Density-matrix conditions for a seven-site cluster with 14 bonds in the extended Hubbard model

The seven sites have one orbital each, and the 14 bonds are 1–2–…–7, 2–4, 2–6, 2–7, 3–6, 3–7, 4–6, 4–7 and 5–7. The Hamiltonian is H = −t Σ hᵢⱼ + U Σ nᵢ↑nᵢ↓ + V Σ (nᵢ − 1)(nⱼ − 1), where hᵢⱼ = Σσ (c†ᵢσ cⱼσ + h.c.) hops along a bond. Here t = 1, U = 4 and V = 1.5 on the bonds, so energies are in units of t.

We bound E₀, the lowest energy of this finite lattice model with five electrons and any spin, by minimizing ⟨H⟩ under conditions that every two-electron density matrix obeys. The dual solutions are verified in interval arithmetic.

Bounds are rounded outwards (lower ones down, upper ones up). Gaps, gains and their percentages come from the printed numbers, and those marked ≤ are rounded up.

The one-electron levels are −4.464, −0.788, 0, 1 (twice), 1.335 and 1.917, so five free electrons leave an open shell, with one in the orbital at 0. The best determinant found gives E₀ ≤ −7.096 and a Lanczos vector of spin 1/2 over 735 determinants gives E₀ ≤ −7.504, a correlation energy of 0.408.

Averaged over spin rotations and the six permutations of the sites that preserve H, the one- and two-electron density matrices have 244 distinct entries, which fix ⟨H⟩ and are tied by ⟨Σnᵢ⟩ = 5 and ⟨c†c(Σnᵢ − 5)⟩ = 0. Condition D asks for ⟨A†A⟩ ≥ 0 for every combination A of products cc, which gives blocks of 28 singlet and 21 triplet pairs. Alone, it lets all 10 electron pairs take the ground state of two electrons with the one-body terms divided by 4, after the products of charges are expanded. That energy is at least −4.1614 for a singlet and −3.6592 for a triplet, so E₀ ≥ 21 + 10×(−4.1614) = −20.6140. This puts 4.59 electrons in one orbital.

Q does the same for c†c†, and G for c†c less a constant, with 49 charge and 49 spin operators. T1 and T2 ask for ⟨A†A + AA†⟩ ≥ 0 with A made of ccc or of c†cc, in which three-electron terms cancel; T2 has 343 spin-½ and 147 spin-3/2 operators. Symmetry splits the blocks further.

conditions | largest block | seconds | E₀ ≥ | gap/correlation energy
DQ | 22 | 0.09 | −9.473 | 483%
DG | 37 | 0.2 | −7.727 | 55%
DQG | 37 | 0.2 | −7.678 | 43%
DQG + T1 | 76 | 0.5 | −7.626 | 30%
DQG + T2 terms within a bond | 63 | 0.3 | −7.678 | 43%
DQG + T2 terms on any two sites | 99 | 0.5 | −7.676 | 42%
DQG + T1 + T2 | 234 | 4.0 | −7.565 | 15%
DQG at Sᶻ = ½, without the spin average | 73 | 1.2 | −7.591 | 21%

The optima found violate the missing conditions by these lowest eigenvalues, for A with a unit vector of coefficients over distinct products of spin orbitals.

optimum | Q (singlet, triplet) | G (charge, spin) | T1 (spin ½, 3/2) | T2 (spin ½, 3/2)
D | −1.4, −1.4 | −1.3, −6.9 | −1.5, −1.5 | −6.9, −6.9
DQ | imposed | −0.70, −0.24 | −0.33, −0.090 | −0.71, −0.40
DG | −0.063, ≥ 0 | imposed | −0.075, −0.012 | −0.11, −0.023
DQG | imposed | imposed | −0.021, −0.0050 | −0.037, −0.017
DQG + T1 | imposed | imposed | imposed | −0.015, −0.011

A most violated T2 operator at the DQG optimum has 4%, 56% and 40% of its weight on one, two and three sites. Of the 0.113 that T1 and T2 gain together, T1 alone brings 46% and T2 within bonds 0%. Taking one block out of DQG lowers its unrounded bound by 1.365 for G's charge block, 0.448 for D's singlets, 0.243 for G's spin block, 0.049 for Q's singlets and 0.047 for D's triplets, and by under 0.001 for Q's triplets. Some of the uncertified optimal moments compare with the symmetry-averaged trial state's as follows.

moment | DQ | DQG | all five | trial state
⟨n₁⟩ | 0.788 | 0.508 | 0.495 | 0.490
⟨n₂⟩ | 0.840 | 1.134 | 1.167 | 1.217
⟨n₃⟩ | 0.543 | 0.860 | 0.855 | 0.940
⟨n₄⟩ | 0.639 | 0.521 | 0.514 | 0.453
⟨n₅⟩ | 0.912 | 0.936 | 0.940 | 0.994
⟨n₁↑n₁↓⟩ | 0.002 | 0.010 | 0.012 | 0.015
⟨n₂↑n₂↓⟩ | 0.049 | 0.265 | 0.300 | 0.333
⟨n₃↑n₃↓⟩ | 0.007 | 0.066 | 0.077 | 0.096
⟨n₄↑n₄↓⟩ | 0.006 | 0.029 | 0.033 | 0.035
⟨n₅↑n₅↓⟩ | 0.036 | 0.129 | 0.134 | 0.156
⟨h₁₂⟩ | 0.517 | 1.241 | 1.279 | 1.319
⟨h₂₃⟩ | 0.688 | 0.739 | 0.698 | 0.590
⟨h₂₄⟩ | 0.480 | 0.353 | 0.362 | 0.379
⟨h₃₄⟩ | 0.614 | 0.486 | 0.493 | 0.484
⟨h₄₅⟩ | 0.448 | 0.795 | 0.798 | 0.817
⟨S₁·S₂⟩ | −0.039 | −0.201 | −0.207 | −0.215
⟨S₂·S₃⟩ | −0.128 | −0.091 | −0.067 | −0.030
⟨S₂·S₄⟩ | −0.057 | −0.016 | −0.012 | −0.012
⟨S₃·S₄⟩ | −0.072 | −0.038 | −0.033 | −0.025
natural occupation 2 | 1.130 | 1.852 | 1.862 | 1.898
natural occupation 3 | 0.808 | 0.833 | 0.840 | 0.987
natural occupation 4 | 0.367 | 0.102 | 0.097 | 0.086

As the electron number N varies, the first three rungs give these lower bounds.

N | best determinant | trial spin | E₀ ≤ | DQ | DG | DQG | last gap/correlation energy
2 | −0.19774 | 0 | −0.28316 | −0.28317 | −0.28318 | −0.28317 | ≤0.02%
3 | −4.230 | 1/2 | −4.357 | −4.589 | −4.388 | −4.387 | 24%
4 | −6.461 | 0 | −6.828 | −7.356 | −6.880 | −6.874 | 13%
5 | −7.096 | 1/2 | −7.504 | −9.473 | −7.727 | −7.678 | 43%
6 | −6.622 | 0 | −7.122 | −10.913 | −7.484 | −7.457 | 67%
7 | −5.105 | 1/2 | −5.596 | −10.381 | −6.004 | −5.948 | 72%